Cutting a C₁₆H₁₄ dianion with two hexagons into fragments: lower bounds in the Hubbard model

The neutral parent is C₁₆H₁₄, with the SMILES C=C(C=Cc1ccccc1)c1ccccc1. Its 16 carbons, numbered in that order, have one π orbital each, and the 17 bonds are 1–2–…–10, 11–12–13–14–15–16, 2–11, 5–10 and 11–16. The Hamiltonian is H = −t Σ hᵢⱼ + U Σ nᵢ↑nᵢ↓, where hᵢⱼ = Σσ (c†ᵢσ cⱼσ + h.c.) hops along a bond. Here t = 1 and U = 4, so energies are in units of t.

We bound E₀, the lowest energy of this finite lattice model with 18 π electrons, using interacting pieces of at most six atoms.

Bounds are rounded outwards (lower ones down, upper ones up). Gaps and percentages come from the printed numbers.

From above, the best determinant found, with Sᶻ = 1, gives −1.552 and a matrix-product state of bond dimension 200 gives E₀ ≤ −3.785, with a hopping energy of −16.7. For a lower bound, put xᵢ = nᵢ − 1 and qᵢ = xᵢ²/2. Since Σxᵢ = 2, the on-site terms equal 4Σqᵢ + 4, and any multiple μ(Σxᵢ − 2) can be subtracted. If H is cut into pieces, E₀ is at least the sum of their lowest eigenvalues, each taken over all electron numbers N and spins S (Anderson's bound).

Start with the stars (an atom and its neighbours). A piece that lies inside a larger one is dropped. Each term is shared equally among those of the 15 pieces that contain it. Here μ = 1.2, which leaves a constant of 6.4. Like pieces share a row.

piece | how many | N, S | energy ≥
−h₁₂ − 0.5(h₂₃ + h₂,₁₁) + 4q₁ + (4/3)(q₂ + q₃) + q₁₁ − 1.2x₁ − 0.4(x₂ + x₃) − 0.3x₁₁ | 1 | 4, 1 | −1.465
−0.5(h₂₃ + h₃₄) + (4/3)(q₂ + q₃ + q₄) − 0.4(x₂ + x₃ + x₄) | 7 | 4, 0 | −0.817
−0.5(h₂,₁₁ + h₁₁,₁₂ + h₁₁,₁₆) + (4/3)(q₂ + q₁₂ + q₁₆) + q₁₁ − 0.4(x₂ + x₁₂ + x₁₆) − 0.3x₁₁ | 2 | 4, 1 | −1.089
−0.5(h₃₄ + h₄₅) + (4/3)(q₃ + q₄) + q₅ − 0.4(x₃ + x₄) − 0.3x₅ | 5 | 4, 0 | −0.853

So E₀ ≥ 6.4 − 1.465 − 7×0.817 − 2×1.089 − 5×0.853 = −7.227. The pieces' ground states disagree: ⟨h₂₃⟩ is 0.74 in {1, 2, 3, 11} but 1.29 in {2, 3, 4} (the symmetry-averaged trial state has 0.83), and ⟨q₁₁⟩ is 0.058 in {1, 2, 3, 11} but 0.239 in {11, 15, 16} (the trial state has 0.171). Moving a little of a term to the piece where it contributes the higher energy raises the sum.

The next table tunes the shares, then adds a free-electron piece that spans the whole graph (its minimum is −Σ|one-electron levels|), and then lets overlapping pieces trade terms Sᵢ·Sⱼ, xᵢxⱼ and longer hops that cancel in the sum. Each entry has its own tuned μ. A linking piece is a bond that those rings miss, with its neighbours if that makes at most six.

pieces | how many | atoms in each | equal | tuned | free piece | trades | gap/hopping energy | seconds
bonds | 17 | 2 | −13.06 | −12.94 | −9.45 | −9.45 | 34% | 2.7
stars | 15 | 3–4 | −7.09 | −6.17 | −6.17 | −5.86 | 12% | 4.0
connected triples | 21 | 3 | −8.04 | −7.42 | −7.10 | −6.35 | 15% | 3.9
hexagons with linking pieces | 6 | 4–6 | −5.31 | −4.46 | −4.46 | −4.34 | 3.3% | 16
connected sets of four | 28 | 4 | −7.43 | −5.65 | −5.65 | −5.44 | 9.9% | 10
bonds with all their neighbours | 16 | 4–6 | −6.74 | −5.42 | −5.42 | −5.14 | 8.1% | 14

For the hexagons with linking pieces, the three steps remove 56%, 0% and 8% of the equal shares' gap.

Here is a whole certificate on the hexagons with linking pieces, with the shares from the column “tuned” rounded. Here μ = 1.3, which leaves a constant of 6.6. A piece's slack is its mean in the trial state less its bound.

piece | copies | N, S | energy ≥ | slack
−0.6(h₁₂ + h₂₃) − 0.5h₂,₁₁ − 0.25h₃₄ + 2.35q₁ + 2.3q₂ + 1.8q₃ + 0.45q₄ + 0.55q₁₁ − 0.75x₁ − 0.7x₂ − 0.6x₃ − 0.2x₄ − 0.1x₁₁ | 1 | 6, 1 | −1.278 | 0.141
−0.4h₁₂ − 0.3h₂₃ − 0.5h₂,₁₁ − 0.15(h₁₁,₁₂ + h₁₁,₁₆) + 1.65(q₁ + q₂) + 0.45q₃ + 1.35q₁₁ + 0.2(q₁₂ + q₁₆) − 0.55(x₁ + x₂) − 0.1x₃ − 0.4x₁₁ − 0.05(x₁₂ + x₁₆) | 1 | 7, 1/2 | −0.941 | 0.121
−0.1h₂₃ − 0.25h₃₄ − 0.15h₄₅ + 0.05q₂ + 0.7q₃ + 0.8q₄ + 0.2q₅ − 0.05(x₂ + x₅) − 0.2(x₃ + x₄) | 1 | 5, 1/2 | −0.394 | 0.076
−0.5h₃₄ − 0.85h₄₅ − 0.3(h₅₆ + h₅,₁₀) + 1.05q₃ + 2.75q₄ + 2.45q₅ + 0.4(q₆ + q₁₀) − 0.4x₃ − 0.9x₄ − 0.75x₅ − 0.05(x₆ + x₁₀) | 1 | 6, 0 | −1.341 | 0.202
−0.7(h₅₆ + h₅,₁₀) − (h₆₇ + h₇₈ + h₈₉ + h₉,₁₀) + 1.35q₅ + 3.6(q₆ + q₁₀) + 4(q₇ + q₈ + q₉) − 0.5x₅ − 1.25(x₆ + x₁₀) − 1.3(x₇ + x₈ + x₉) | 1 | 7, 1/2 | −3.499 | 0.078
−0.85(h₁₁,₁₂ + h₁₁,₁₆) − (h₁₂,₁₃ + h₁₃,₁₄ + h₁₄,₁₅ + h₁₅,₁₆) + 2.1q₁₁ + 3.8(q₁₂ + q₁₆) + 4(q₁₃ + q₁₄ + q₁₅) − 0.8x₁₁ − 1.25(x₁₂ + x₁₆) − 1.3(x₁₃ + x₁₄ + x₁₅) | 1 | 6, 0 | −3.637 | 0.087

So E₀ ≥ 6.6 − 1.278 − 0.941 − 0.394 − 1.341 − 3.499 − 3.637 = −4.490. The slacks add up to 0.705, which is this certificate's gap, and 29% of that lies in the piece on {3, 4, 5, 6, 10}. The best entry in the table of all the cuts gives −4.34 ≤ E₀ ≤ −3.785.